Two qubits with ZZ coupling, and two modes with transverse coupling

With Pauli matrices X, Y, Z and untruncated oscillators a and b, in units of a's quantum,
H = 0.5Z₁Z₂ + a†a + 0.5b†b + (0.5X₁ + 0.25X₂)(a + a†) + 0.5X₁(b + b†).
Bound the ground energy E from below, by sums of squares and by constraints on the ground state's moments.

Bounds are rounded outwards (lower ones down, upper ones up). Gaps and percentages come from the printed numbers, unless stated otherwise.

H is real and commutes with X₁X₂ and Y₁Y₂(−1)^(a†a + b†b). A Ritz state with up to 16 quanta gives E ≤ −1.16227, which is S ≈ 0.662 below the uncoupled level at −0.500. Dropping the squares A†A with A = 0.5X₁ + 0.25X₂ + a and 0.5A†A with A = X₁ + b leaves −0.8125 − 0.25X₁X₂ + 0.5Z₁Z₂, so E ≥ −1.5625, a gap of 0.60 S.

Any other squares A†A may be dropped too, if what remains acts on the qubits alone. Letting A combine a, a†, b, b† and qubit operators of the same symmetry gives −1.2676, closing 74% of that gap. Further terms in A, the best pair first, with the runners-up in brackets:
Y₁Y₂b and Y₁Y₂b†: −1.2123, 87% closed (in their place, the pair with Z₁Z₂b would reach about −1.2123 and that with Y₁Y₂a −1.2204).
Y₁Y₂a and Y₁Y₂a†: −1.1992, 91% closed (in their place, the pair with Z₁Z₂a would reach about −1.1992 and that with Z₁Z₂b −1.2123).

Pruned and rounded, such a certificate is H = R + Σ Qᵢⱼvᵢ†vⱼ, with Q positive semidefinite and given by its lower triangle:
v = (X₁, X₂, iZ₁Y₂, a, a†, b, b†, Y₁Y₂b, Y₁Y₂b†),
Q = [0.511; 0.089, 0.15; −0.105, −0.162, 0.316; 0.494, 0.197, −0.077, 0.973; 0.006, 0.053, −0.077, 0, 0.027; 0.27, −0.036, −0.019, −0.016, −0.004, 0.308; −0.012, 0.036, −0.043, 0.004, 0.016, −0.021, 0.013; 0.005, 0.046, −0.178, −0.025, 0.028, −0.017, 0.014, 0.152; −0.019, 0.046, −0.064, −0.028, 0.025, −0.014, 0.017, 0.021, 0.027].
Expanding reproduces H's terms with oscillators, for example:
X₁a: 0.494 + 0.006 = 0.5
X₂a: 0.197 + 0.053 = 0.25
X₁b: 0.27 − 0.012 + 0.178 + 0.064 = 0.5
a†a: 0.973 + 0.027 = 1
b†b: 0.308 + 0.013 + 0.152 + 0.027 = 0.5
X₂b: −0.036 + 0.036 = 0
iZ₁Y₂a: 0.077 − 0.077 = 0
iY₁Z₂b: 0.046 − 0.046 = 0
iZ₁Y₂b: 0.005 + 0.019 + 0.019 − 0.043 = 0
ab: 0.004 − 0.004 = 0
What remains is R = −1.044 − 0.178X₁X₂ + 0.176(Y₁Y₂ + Z₁Z₂), whose lowest eigenvalue gives E ≥ −1.222. This short version closes 85% of the first gap.

Allowing every A that is linear in the oscillators is the same as minimizing ⟨H⟩ over moments of degree 2 with all ⟨A†A⟩ ≥ 0, and gives −1.1992. An eigenstate also has ⟨[H, O]⟩ = 0, which that optimum violates. Of the most violated cases, these four gain most, with shares from unrounded bounds:
[H, X₁b] = −0.5 − 0.5X₁b + iY₁Z₂b has the mean 0.070. Imposed alone, it closes 18% of what is left.
[H, X₂b] = −0.5X₁X₂ − 0.5X₂b + iZ₁Y₂b has the mean 0.070. Imposed alone, it closes 18% of what is left.
[H, X₂a] = −0.25 − 0.5X₁X₂ − X₂a + iZ₁Y₂a has the mean 0.058. Imposed alone, it closes 6.8% of what is left.
[H, X₁a] = −0.5 − 0.25X₁X₂ − X₁a + iY₁Z₂a has the mean 0.058. Imposed alone, it closes 6.8% of what is left.
A ground state has ⟨O†[H, O]⟩ ≥ 0 as well, since O cannot lower its energy. The cases that limit the fourth moments are
O = a²: ⟨X₁a†²a + 0.5X₂a†²a + 2a†²a²⟩ ≤ 0.
O = ab: ⟨0.5(X₁a†b†a + X₁a†b†b) + 0.25X₂a†b†b + 1.5a†b†ab⟩ ≤ 0.
O = b²: ⟨X₁b†²b + b†²b²⟩ ≤ 0.

In the table O runs over the products whose commutator fits the degree, and ⟨Oᵢ†[H, Oⱼ]⟩ is a positive matrix.
constraints | moments | lower bound | gap/S | time
degree 2: squares | 35 | −1.1992 | 0.056 | 20 ms
and [H, O] | 35 | −1.1734 | 0.017 | 20 ms
and O†[H, O] | 35 | −1.1734 | 0.017 | 50 ms
degree 4: squares alone | 151 | −1.1992 | 0.056 | 0.2 s
and O†[H, O] for O = a², ab, b² | 151 | −1.1683 | 0.0091 | 0.1 s
and [H, O] | 151 | −1.1639 | 0.0025 | 0.1 s
and O†[H, O] | 151 | −1.16248* | 3.2e-4 | 0.4 s
*Proved, but the solver was too inaccurate to tell whether these constraints give more.
Squares of degree 4 alone gain nothing, as their quartic terms cannot cancel. The solver's residuals are bounded with the ground state's ‖aᵏψ‖ ≤ 0.75ᵏ and ‖bᵏψ‖ ≤ 1, which follow from taking those powers for O. Maximizing ⟨H⟩ under the last row's constraints gives E ≤ −1.16216 with no trial state.

With ⟨H⟩ held below the Ritz bound, the sixth row encloses these moments of the equal mixture of ground states:
moment | first row's optimum (uncertified) | proved
⟨Z₁Z₂⟩ | −0.389 | [−0.38, −0.35]
⟨X₁a⟩ | −0.675 | [−0.655, −0.644]
⟨X₂a⟩ | −0.675 | [−0.66, −0.64]
⟨X₁b⟩ | −0.853 | [−0.82, −0.79]
⟨a²⟩ | 0.506 | [0.482, 0.491]
⟨a†a⟩ | 0.476 | [0.44, 0.46]
⟨b†b⟩ | 0.771 | [0.69, 0.73]